Laser alignment of aminoborane at 200 GW/cm²

Treat aminoborane (SMILES BN) as a rigid rotor with polarizabilities 4.72, 3.95 and 3.15 Å³ along its principal axes of inertia a, b and c (B3LYP/def2-SVPD), in a linearly polarized, nonresonant laser. With no angular momentum about the polarization, a state is a function of the polarization's direction n = (x, y, z) in that frame. In GHz, with L = −i n×∇ on the unit sphere, rounded rotational constants, a coupling of 0.3163 per Å³·GW/cm² and an isotropic shift dropped,

H = 137 L_x² + 27.4 L_y² + 22.9 L_z² − 99.3x² − 50.6y².

Ignoring nuclear spin, bound the ground level E, the distance δ to the lowest level that is odd under n → −n, and the alignment ⟨x²⟩. All claims are about this model, not about experiment.

Bounds, including derived ones, are rounded outwards (lower ones down, upper ones up). Percentages come from the printed numbers.

Write X = x², Y = y² and Z = z², so that X + Y + Z = 1. Since ‖(iL_x − w·yz)ψ‖² ≥ 0, L_x² ≥ w(Z − Y) − w²YZ for any real w, and cyclically for the other axes. The choices w = (−0.136, 1.04, −0.9) give

137 L_x² ≥ −18.632(Z − Y) − 2.533952YZ,
27.4 L_y² ≥ 28.496(X − Z) − 29.63584ZX,
22.9 L_z² ≥ −20.61(Y − X) − 18.549XY,

so H ≥ U ≈ −50.194X − 52.578Y − 47.128Z − 2.534YZ − 29.636ZX − 18.549XY. A quadratic on a triangle is lowest at a corner, or at a stationary point of an edge or of the inside. The corners give −50.194, −52.578 and −47.128, and the stationary points −56.149 at (0.552, 0, 0.448), −56.100 at (0.436, 0.564, 0) and −56.206 at (0.496, 0.242, 0.262). Hence E ≥ −56.21, where the potential alone gives −99.3.

The table shows what each square is worth, with the other w's optimized again. If the w's add to zero, U is the local energy of the exponential of a quadratic form, as in Barta's method. Slack is the distance to the best upper bound below, −53.631571, relative to the zero-point energy 45.7.

choice | bound | slack
all three free | −56.21 | 5.6%
sum zero: (−0.136, 1.03, −0.894) | −56.22 | 5.7%
without 137 L_x² | −59.05 | 12%
without 27.4 L_y² | −64.1 | 23%
without 22.9 L_z² | −62.50 | 19%

Here the third free parameter gains almost nothing over Barta's form.

From above, a constant has energy −149.9/3, so E ≤ −49.96, too high by 8.0% of the zero-point energy. To converge, keep the spherical harmonics of one parity up to degree J (Ritz's upper bound), and among the rest replace the potential by −99.3. That lowers H and leaves only degree J + 2 coupled, while higher degrees lie above 22.9(J + 4)(J + 5) − 99.3.

J (even, odd) | E | odd level | δ | time
0, 1 | [−54.8, −49.9] | [−21.2, −19.3] | [28.7, 35.5] | 10 ms
2, 3 | [−53.634, −53.612] | [−20.9105, −20.9072] | [32.701, 32.727] | 10 ms
4, 5 | [−53.631586, −53.631571] | [−20.9102568, −20.9102555] | [32.7213, 32.7214] | 10 ms

This passes the three squares at J = 0. Without the laser δ would be 50.3, so it is now 0.65 of that. E is concave in the coefficient 99.3 of −x², with slope −⟨x²⟩. It is at least −53.2033 at 98.3 and −54.0614 at 100.3, and at most −53.6315 midway. So (−53.2033 + 53.6315)/1 ≤ ⟨x²⟩ ≤ (−53.6315 + 54.0614)/1, and the a axis of aminoborane has 0.4282 ≤ ⟨x²⟩ ≤ 0.4299. The last Ritz state has means (0.429, 0.293, 0.278) for (X, Y, Z), uncertified.

Gaps and ratios use the printed bounds unless stated. Intermediate decimals and uncertified values are each rounded from full precision.